The low levels of LiH₁₂¹⁴⁺ as a centred cuboctahedron

Nucleus 1 (charge 3) is at the origin; nuclei 2–13 (charge 1) are 1.5 from the origin along the permutations of (±1,±1,0). They are held fixed. An electron in ℝ³, at distances r₁, …, r₁₃ from them, has H = −½Δ − 3/r₁ − 1/r₂ − … − 1/r₁₃ in atomic units. Which levels lie below −6.48, and in what order?

Bounds are rounded outwards (lower ones down, upper ones up). Gaps come from the printed bounds, as does the estimate's percentage error, which is rounded down.

The point group Oh makes the sites within {2–13} equivalent. Its 10 symmetry sectors are named here by a function that belongs to each, about the centroid, (s) being the invariant one; (x²−y²) is 2-fold, and (x,y,z), (xy) and (z(x²−y²)) are 3-fold. The second level of (s) is called 2(s). One s orbital on each of the 13 sites spans 2×(s), (x,y,z), (xy), (x²−y²) and (z(x²−y²)).

Charge 3 alone has shells at −9/2, −9/8 and −1/2, and the others add −8.00 at its site. First-order perturbation theory within each shell is uncertified, and its states needn't resemble the true ones. Matched to each sector's levels by rank, it puts 1(s) near −12.49, 1(x,y,z) near −7.949, 2(s) near −7.274, 1(xy) near −4.451 and 1(x²−y²) near −4.404.

By Birman–Schwinger, the levels below −(3.6)²/2 are as many as the eigenvalues above 3.6 of Σ ZᵢPᵢₙ/n, where Zᵢ is site i's charge and Pᵢₙ projects on its shell n of Sturmians (hydrogen orbitals with exponent 3.6) in the inner product of −½Δ + 6.48. Past shell N, replacing 1/n by 0 can only lower that count, and by 1/(N+1) only raise it. The larger count is finite once 15/(N+1) < 3.6, from N = 4 on. Interval arithmetic gives these numbers of levels in each sector, and of states in all:
N | (s) | (x,y,z) | (xy) | (x²−y²) | others | states | time
2 | ≥0 | ≥0 | ≥0 | ≥0 | ≥0 | ≥0 | 6 ms
3 | ≥1 | ≥0 | ≥0 | ≥0 | ≥0 | ≥1 | 8 ms
4 | 1–3 | 0–3 | 0–1 | 0–2 | 0–2 | 1–23 | 30 ms
6 | 2 | 1 | 0–1 | 0–1 | 0 | 5–10 | 50 ms
8 | 2 | 1 | 1 | 1 | 0 | 10 | 0.2 s
So exactly 10 states, not counting spin, lie below −6.48.

Moving the exponent from 3.6 until a count changes encloses each level E.
level | N=4 (80 ms) | N=8 (0.1 s) | N=15 (3.1 s) | functions | last gap/(−E)
1(s) | [−14.9, −9.4] | [−12.70, −12.24] | [−12.53, −12.45] | 426 | 0.6%
2(s) | [−9.87, −5.24] | [−8.50, −8.19] | [−8.385, −8.334] | 426 | 0.6%
1(x,y,z) | [−9.31, −6.31] | [−8.737, −8.702] | [−8.7272, −8.7235] | 1088 | 0.04%
1(xy) | [−8.19, −4.39] | [−7.189, −7.107] | [−7.1712, −7.1643] | 1016 | 0.1%
1(x²−y²) | [−7.95, −4.15] | [−6.942, −6.866] | [−6.9283, −6.9231] | 746 | 0.08%
Of 9 pairs of levels in different sectors, these columns order 3, 9 and 9. N = 15 proves 1(s) < 1(x,y,z) < 2(s) < 1(xy) < 1(x²−y²).

The first excitation, to 1(x,y,z), costs between 3.72 and 3.81. Among the pairs of levels in different sectors that the first-order estimate orders, these bounds confirm 9 and reverse none. The estimate −4.451 for 1(xy) is at least 37% too high.

With all lengths times 2, N = 15 gives 1(s) in [−8.67, −8.29], 1(x,y,z) in [−5.1222, −5.1135], 2(s) in [−5.158, −5.061], 1(xy) in [−4.407, −4.395] and 1(x²−y²) in [−4.3037, −4.2942]. These enclosures don't show that any pair changes order.